The order of the levels of a Coulomb-plus-two-thirds-power potential for strangeonium

In the continuum in three dimensions, H = −2∇² + V(r), in GeV and GeV⁻¹, for two quarks of mass 0.5, with V(r) = −0.4/r + 0.4r^(2/3). A level's label starts with its number of radial nodes plus one. In what order do the lowest levels come, and how short a proof does each step have?

Bounds are rounded outwards (lower ones down, upper ones up), and each staircase's heights away from the curve that it bounds, sometimes with an extra margin. Gaps between levels come from the printed numbers.

At a fixed energy ε, w = √r times the radial function obeys w″ = Qw in the variable ln r, with Q = (ℓ + ½)² + 0.5r²(V − ε). By Sturm's theorem its zeros count the sector's levels below ε, and raising Q can only remove zeros. So a staircase above Q can prove that one level is below ε, and a staircase below Q that the next is above. The table lists consecutive levels from a validated integration, with the running number of states, not counting spin. It then gives the uncertified kinetic energy, the gap to the next level, between the middles of their intervals and relative to the lower one's kinetic energy, a separating ε, and the fewest steps found for the two staircases, with at most 60 each and round radii.

level | E between | states | ⟨T⟩ | gap | ε | steps
1s | 1.0525 and 1.0526 | 1 | 0.367 | 125% | 1.3 | 6 + 3
1p | 1.5106 and 1.5107 | 4 | 0.435 | 51% | 1.58 | 13 + 9
2s | 1.7344 and 1.7345 | 5 | 0.496 | 23% | 1.81 | 24 + 13
1d | 1.8479 and 1.8480 | 10 | 0.503 | 37% | 1.94 | 9 + 12
2p | 2.0358 and 2.0359 | 13 | 0.552 | 17% | 2.1 | 23 + 15
1f | 2.1296 and 2.1297 | 20 | 0.565 | 16% | 2.16 | 21 + 41
3s | 2.2184 and 2.2185 | 21 | 0.602 | 12% | 2.27 | 49 + 51
2d | 2.2936 and 2.2937 | 26 | 0.607 | 14% | 2.34 | 27 + 10
1g | 2.3769 and 2.3770 | 35 | 0.622 | – | – | –

Three of these pairs of staircases are written out below. On a step of height ±k², let a be k times its length in ln r. Then y = w′/w becomes k(y + k tanh a)/(k + y tanh a) for +k², and k(y − k tan a)/(k + y tan a) for −k². A finite first step starts w at y = k, and the last step adds a zero if it's entered with y < −k. A wall is an infinitely high step, which starts w at zero or ends the count. Each row gives the radius where a step ends, its height (proved in interval arithmetic), a, the new y and the zeros so far. The proof itself uses unrounded a and y.

For 1p < 1.58, Q = 2.25 − 0.2r − 0.79r² + 0.2r^(8/3), and a staircase above Q must give at least one zero:
r | height | a | y | zeros
1.45 | 2.26 | – | 1.503 | 0
2.15 | 0.84 | 0.3610 | 1.161 | 0
2.7 | −0.29 | 0.1227 | 0.8649 | 0
3.2 | −1.22 | 0.1877 | 0.5704 | 0
3.8 | −2.03 | 0.2448 | 0.1949 | 0
4.4 | −2.88 | 0.2488 | −0.2296 | 0
6.1 | −3.52 | 0.6129 | −1.695 | 0
6.9 | −2.23 | 0.1840 | −2.501 | 0
7.7 | 0.11 | 0.03638 | −3.430 | 0
8.7 | 4.75 | 0.2661 | −4.846 | 0
10 | 14.09 | 0.5227 | −8.001 | 0
13 | 53.02 | 1.910 | 19.97 | 1
∞ | wall | – | – | 1

For 2s > 1.58, Q = 0.25 − 0.2r − 0.79r² + 0.2r^(8/3), and a staircase below Q must give at most one zero:
r | height | a | y | zeros
0.31 | 0.12 | – | 0.3464 | 0
0.69 | −0.19 | 0.3488 | 0.1458 | 0
1.05 | −0.61 | 0.3279 | −0.1128 | 0
1.4 | −1.09 | 0.3003 | −0.4512 | 0
1.85 | −1.8 | 0.3739 | −1.126 | 0
2.55 | −2.97 | 0.5530 | −3.671 | 0
7.9 | −5.93 | 2.754 | −1.656 | 1
10 | −1.13 | 0.2506 | −3.206 | 1
∞ | 12.08 | – | k ≈ 3.476 | 1

For 2s < 1.81, Q = 0.25 − 0.2r − 0.905r² + 0.2r^(8/3), and a staircase above Q must give at least two zeros:
r | height | a | y | zeros
0.33 | 0.26 | – | 0.5099 | 0
0.56 | 0.1 | 0.1672 | 0.4437 | 0
0.78 | −0.1 | 0.1048 | 0.3577 | 0
0.97 | −0.35 | 0.1290 | 0.2605 | 0
1.15 | −0.61 | 0.1329 | 0.1494 | 0
1.35 | −0.88 | 0.1504 | 0.007077 | 0
1.55 | −1.22 | 0.1526 | −0.1626 | 0
1.75 | −1.59 | 0.1530 | −0.3644 | 0
1.95 | −1.98 | 0.1523 | −0.6043 | 0
2.2 | −2.39 | 0.1865 | −0.9673 | 0
2.5 | −2.93 | 0.2188 | −1.542 | 0
2.9 | −3.6 | 0.2816 | −2.733 | 0
4.6 | −4.52 | 0.9808 | 6.421 | 1
5.5 | −8.11 | 0.5089 | 2.140 | 1
7.2 | −9.37 | 0.8244 | −0.6661 | 1
7.9 | −8.29 | 0.2671 | −1.552 | 1
8.4 | −6.97 | 0.1620 | −2.195 | 1
8.9 | −5.17 | 0.1315 | −2.861 | 1
9.5 | −2.36 | 0.1002 | −3.710 | 1
10 | 0.59 | 0.03940 | −4.544 | 1
11 | 8.25 | 0.2738 | −6.540 | 1
12.5 | 24.66 | 0.6348 | −14.39 | 1
16 | 90.47 | 2.348 | 10.40 | 2
∞ | wall | – | – | 2

For 1d > 1.81, Q = 6.25 − 0.2r − 0.905r² + 0.2r^(8/3), and a staircase below Q must give no zeros:
r | height | a | y | zeros
2.25 | 2.95 | – | 1.718 | 0
2.9 | 1.47 | 0.3077 | 1.462 | 0
3.4 | 0.33 | 0.09138 | 1.229 | 0
3.9 | −0.76 | 0.1196 | 0.9613 | 0
4.3 | −1.57 | 0.1223 | 0.7377 | 0
4.8 | −2.45 | 0.1722 | 0.4302 | 0
5.4 | −3.27 | 0.2130 | 0.03723 | 0
7.8 | −3.87 | 0.7234 | −1.672 | 0
8.6 | −2.52 | 0.1550 | −2.298 | 0
9.5 | −0.32 | 0.05630 | −3.022 | 0
10.5 | 3.63 | 0.1907 | −3.799 | 0
12 | 10.1 | 0.4244 | −4.846 | 0
∞ | 24.48 | – | k ≈ 4.948 | 0

For 1d < 1.94, Q = 6.25 − 0.2r − 0.97r² + 0.2r^(8/3), and a staircase above Q must give at least one zero:
r | height | a | y | zeros
2.75 | 6.26 | – | 2.502 | 0
3.8 | 1.34 | 0.3744 | 1.644 | 0
4.7 | −1.48 | 0.2586 | 0.9743 | 0
5.6 | −3.72 | 0.3379 | 0.2518 | 0
8.4 | −5.51 | 0.9518 | −2.645 | 0
9.7 | −1.36 | 0.1678 | −4.615 | 0
11.5 | 10.43 | 0.5497 | −10.52 | 0
15.5 | 68.82 | 2.476 | 9.349 | 1
∞ | wall | – | – | 1

For 2p > 1.94, Q = 2.25 − 0.2r − 0.97r² + 0.2r^(8/3), and a staircase below Q must give at most one zero:
r | height | a | y | zeros
1.1 | 1.1 | – | 1.049 | 0
1.6 | 0.1 | 0.1185 | 0.7807 | 0
2.05 | −0.9 | 0.2351 | 0.4623 | 0
2.45 | −1.9 | 0.2457 | 0.1076 | 0
2.9 | −3.1 | 0.2969 | −0.4231 | 0
3.5 | −4.7 | 0.4077 | −1.485 | 0
4.3 | −6.8 | 0.5368 | −4.592 | 0
9.2 | −10.9 | 2.511 | −1.083 | 1
10.5 | −7.4 | 0.3595 | −2.476 | 1
11.5 | −1.1 | 0.09541 | −3.328 | 1
13.5 | 6.4 | 0.4056 | −4.769 | 1
∞ | 29.4 | – | k ≈ 5.422 | 1